A hexagon in the magnetic field B = 0.8

The vertices are (0, 0), (6, 0), (6, 5), (4, 5), (1, 3) and (0, 2). Bound the lowest eigenvalue λ₁ of the continuum (−i∇ − A)², with curl A = B and hard walls.

Bounds, including that on |A|, are rounded outwards (lower ones down, upper ones up). Percentages come from the printed bounds.

The flux is 0.8×24.5/2π = 3.12 quanta. Take A = B(0.1x − 0.6y + 0.9, 0.4x − 0.1y − 1.5).

corner | A/B | squared
(0, 0) | (0.9, −1.5) | 3.06
(6, 0) | (1.5, 0.9) | 3.06
(6, 5) | (−1.5, 0.4) | 2.41
(4, 5) | (−1.7, −0.4) | 3.05
(1, 3) | (−0.8, −1.4) | 2.6
(0, 2) | (−0.3, −1.7) | 2.98

So |A| ≤ 1.75B, and by the triangle inequality no √λₙ moves faster than 1.75 per unit of B. If the bound so carried for level n exceeds Ritz value n − 1, Lehmann–Goerisch restores tight lower bounds below n. Each step thus spends at least one level. At B = 0, where Lehmann–Goerisch starts the chain from Liu's bound on a higher level, 0.87172 ≤ λ₁ ≤ 0.87173. Each row carries one bound to the next field, checks it against the Ritz value below it, and encloses λ₁ there.

at the old B | new B | carried bound | Ritz | λ₁
λ₂₀ ≥ 12.93 | 0.075 | (√12.93 − 0.13125)² ≥ 12.00 | λ₁₉ ≤ 11.82 | 0.8737 to 0.8738
λ₁₉ ≥ 11.73 | 0.09 | (√11.73 − 0.02625)² ≥ 11.55 | λ₁₈ ≤ 11.46 | 0.8746 to 0.8747
λ₁₈ ≥ 11.39 | 0.105 | (√11.39 − 0.02625)² ≥ 11.21 | λ₁₇ ≤ 11.07 | 0.8757 to 0.8758
λ₁₇ ≥ 11.00 | 0.13 | (√11.00 − 0.04375)² ≥ 10.71 | λ₁₆ ≤ 10.59 | 0.8778 to 0.8779
λ₁₆ ≥ 10.50 | 0.145 | (√10.50 − 0.02625)² ≥ 10.33 | λ₁₅ ≤ 10.29 | 0.8793 to 0.8794
λ₁₅ ≥ 10.22 | 0.245 | (√10.22 − 0.175)² ≥ 9.131 | λ₁₄ ≤ 9.094 | 0.8933 to 0.8934
λ₁₄ ≥ 9.020 | 0.275 | (√9.020 − 0.0525)² ≥ 8.707 | λ₁₃ ≤ 8.628 | 0.8989 to 0.8990
λ₁₃ ≥ 8.593 | 0.34 | (√8.593 − 0.11375)² ≥ 7.939 | λ₁₂ ≤ 7.903 | 0.9132 to 0.9133
λ₁₁ ≥ 7.803 | 0.45 | (√7.803 − 0.1925)² ≥ 6.764 | λ₁₀ ≤ 6.724 | 0.9440 to 0.9441
λ₁₀ ≥ 6.697 | 0.475 | (√6.697 − 0.04375)² ≥ 6.472 | λ₉ ≤ 6.427 | 0.9521 to 0.9522
λ₉ ≥ 6.406 | 0.56 | (√6.406 − 0.14875)² ≥ 5.675 | λ₈ ≤ 5.635 | 0.9828 to 0.9830
λ₈ ≥ 5.622 | 0.63 | (√5.622 − 0.1225)² ≥ 5.056 | λ₇ ≤ 5.000 | 1.011 to 1.012
λ₇ ≥ 4.989 | 0.685 | (√4.989 − 0.09625)² ≥ 4.568 | λ₆ ≤ 4.527 | 1.036 to 1.037
λ₆ ≥ 4.516 | 0.8 | (√4.516 − 0.20125)² ≥ 3.701 | λ₅ ≤ 3.653 | 1.09410 to 1.09412

After 14 steps with 621 quintic functions (3.1 s), 1.09410 ≤ λ₁ ≤ 1.09412, a width of 0.0090% of the magnetic shift, which is about 1.09412 − 0.87172 = 0.2224. Also 1.655 ≤ λ₂ ≤ 1.656 and 2.397 ≤ λ₃ ≤ 2.398. The Landau bound λ₁ ≥ B reaches 73% of λ₁, and the diamagnetic bound, which is the field-free 0.87172, reaches 80%. Uncertified, the field-free state has the position covariance C ≈ [0.972, 0.181; 0.181, 0.686], so its shift B² det C/tr C ≈ 0.245 in the best linear gauge is 1.10 times the true one.